The vertical singlet–triplet gap of alane, by partitioning

Alane, AlH₃, is trigonal planar, in the yz plane with one bond along z. It has Al–H = 1.59 Å. Ĥ is the Coulomb Hamiltonian of 6 electrons (10 more are frozen) in 7 orbitals: 3a₁′² 2e′⁴ of Hartree–Fock (RHF) in cc-pVDZ, and the 4 virtual combinations closest to the STO-3G space. Its rounded integrals define a finite-basis problem, not the continuum one. Energies are in mEh, with totals counted from E(RHF) = −243.632 Eh. The Fock levels are 3a₁′ −569 (52% on H), 2e′ −430 (70% on H), 2a₂″ 186 (100% on Al), 4a₁′ 353 (52% on Al) and 3e′ 524 (70% on Al). Percentages are uncertified weights of orbitals on sets of like atoms and, below, of vectors in excitations i → a of the RHF determinant (only the largest are listed). The active orbitals are then relaxed to minimize the mean energy of the two states below (CASSCF), and keep their names.

Bound G = E(triplet) − E(singlet) between the lowest states of each spin in these orbitals (labels in C₂v), from growing sets of perturbatively selected configurations. Bounds are rounded outwards. Widths are taken from the printed bounds; other table entries, intermediate steps and diagnostics use unrounded values.

As an exception, the bounds on G come from the printed bounds on the two energies. The Ritz bound U is rounded up.

Each set starts from the heaviest configuration in its spin's lowest state, as found by an untimed diagonalization. The kept configurations give a Ritz bound U, with residual r. Replacing Ĥ's block among the others by anything smaller gives a lower bound, as a small Schur complement. Two choices are a flat floor q, and a scaled diagonal U + κ(D − U), with D each configuration's mean energy. The best q and κ are found from that whole block, and proved by Cholesky factorizations. For small r, the scaled bound is usually about U − e₂/κ, where e₂ = Σr²/(D − U) is the second-order correction.

The singlet (152 ¹A₁ states) starts from RHF's occupations. Its largest second-order terms are 9.13 (3a₁′ 2e′ → 4a₁′ 3e′), 8.66 (2e′² → 3e′²) and 7.13 (2e′² → 4a₁′ 3e′). With a residual norm of 225.56 and q = 391, the flat bound is 196.74 − √(194.26² + 225.56²) ≈ −101.0.
kept | ms | U | ‖r‖ | q | flat bound | e₂ | κ | scaled bound | state that limits κ
1 | 5 | 2.5 | 226 | 391 | −101.0 | 38.6 | 0.48 | −69.6 | 35% 2e′² → 2a₂″²
3 | 4 | −2.0 | 219 | 391 | −104.7 | 36.8 | 0.49 | −71.9 | 38% 2e′² → 2a₂″²
9 | 4 | −17.8 | 177 | 395 | −91.6 | 23.0 | 0.51 | −63.4 | 39% 2e′² → 2a₂″²
19 | 4 | −36.8 | 81.0 | 400 | −53.8 | 3.96 | 0.53 | −44.8 | 42% 2e′² → 2a₂″²
39 | 5 | −40.2 | 42.1 | 401 | −44.9 | 0.810 | 0.53 | −41.9 | 42% 2e′² → 2a₂″²
69 | 6 | −40.93 | 21.3 | 563 | −41.76 | 0.197 | 0.72 | −41.22 | 26% 2e′³ → 2a₂″² 3e′
With 39 kept, the scaled bound is 0.76 under the uncertified −41.143, and the flat one 3.8. Plain U − e₂ is no bound: with 1 kept it gives −36.1, above that −41.143.

The triplet (146 ³A₂ states) starts from 2e′ → 2a₂″. Its largest second-order terms are 10.2 (2e′² → 2a₂″ 4a₁′), 8.46 (3a₁′ 2e′ → 2a₂″ 4a₁′) and 8.43 (2e′² → 2a₂″ 3e′). With a residual norm of 232.91 and q = 508, the flat bound is 359.08 − √(148.92² + 232.91²) ≈ 82.6.
kept | ms | U | ‖r‖ | q | flat bound | e₂ | κ | scaled bound | state that limits κ
1 | 4 | 210.2 | 233 | 508 | 82.6 | 59.3 | 0.47 | 110.0 | 53% 2e′² → 2a₂″ 4a₁′
4 | 3 | 200.7 | 227 | 613 | 99.0 | 50.7 | 0.53 | 117.7 | 37% 3a₁′ 2e′ → 2a₂″ 4a₁′
8 | 4 | 187.2 | 211 | 710 | 111.5 | 39.5 | 0.57 | 123.1 | 18% 2e′² → 2a₂″ 3e′
24 | 4 | 167.1 | 161 | 832 | 128.2 | 19.7 | 0.61 | 134.7 | 16% 3a₁′ 2e′ → 2a₂″ 3e′
38 | 4 | 153.5 | 105 | 939 | 138.3 | 7.38 | 0.70 | 142.1 | 33% 3a₁′ 2e′² → 2a₂″ 4a₁′²
71 | 6 | 146.9 | 52.7 | 1129 | 143.8 | 1.45 | 0.75 | 144.8 | 29% 3a₁′ 2e′² → 2a₂″ 4a₁′²
With 38 kept, the scaled bound is 3.3 under the uncertified 145.380, and the flat one 7.1. Plain U − e₂ is no bound: with 1 kept it gives 150.9, above that 145.380. Ignoring the signs outside the kept 38, as Gershgorin's discs do, would cut κ from 0.70 to 0.17.

Factorizations show that no other symmetry of either spin in this space falls below its bound. Row by row, with the better lower bound, G lies in [107.5, 279.8], [119.7, 272.6], [140.9, 250.6], [171.5, 211.9], [182.3, 195.4] and [185.73, 188.12]. The last is [5.053, 5.120] eV, with a width of 1.3% of the uncertified |G| = 186.5 mEh. In this space the singlet is lower, as row 1 is the first to show.

Varying Al–H, with new orbitals and about 45% kept:
Al–H | singlet | energy | triplet | energy | G
1.40 Å | ¹A₁, 97% RHF's occupations | [−0.63, −0.39] | ³A₂, 93% 2e′ → 2a₂″ | [198.5, 199.9] | [198.89, 200.53]
1.59 Å | ¹A₁, 96% RHF's occupations | [−41.22, −40.93] | ³A₂, 92% 2e′ → 2a₂″ | [144.8, 146.9] | [185.73, 188.12]
1.90 Å | ¹A₁, 93% RHF's occupations | [0.63, 1.31] | ³A₁, 79% 2e′ → 4a₁′ | [183.6, 187.4] | [182.29, 186.77]
2.10 Å | ¹A₁, 88% RHF's occupations | [47.4, 48.8] | ³A₁, 78% 2e′ → 4a₁′ | [174.5, 179.4] | [125.7, 132.0]
2.50 Å | ¹A₁, 72% RHF's occupations | [134.7, 140.6] | ³A₁, 71% 2e′ → 4a₁′ | [185.5, 192.6] | [44.9, 57.9]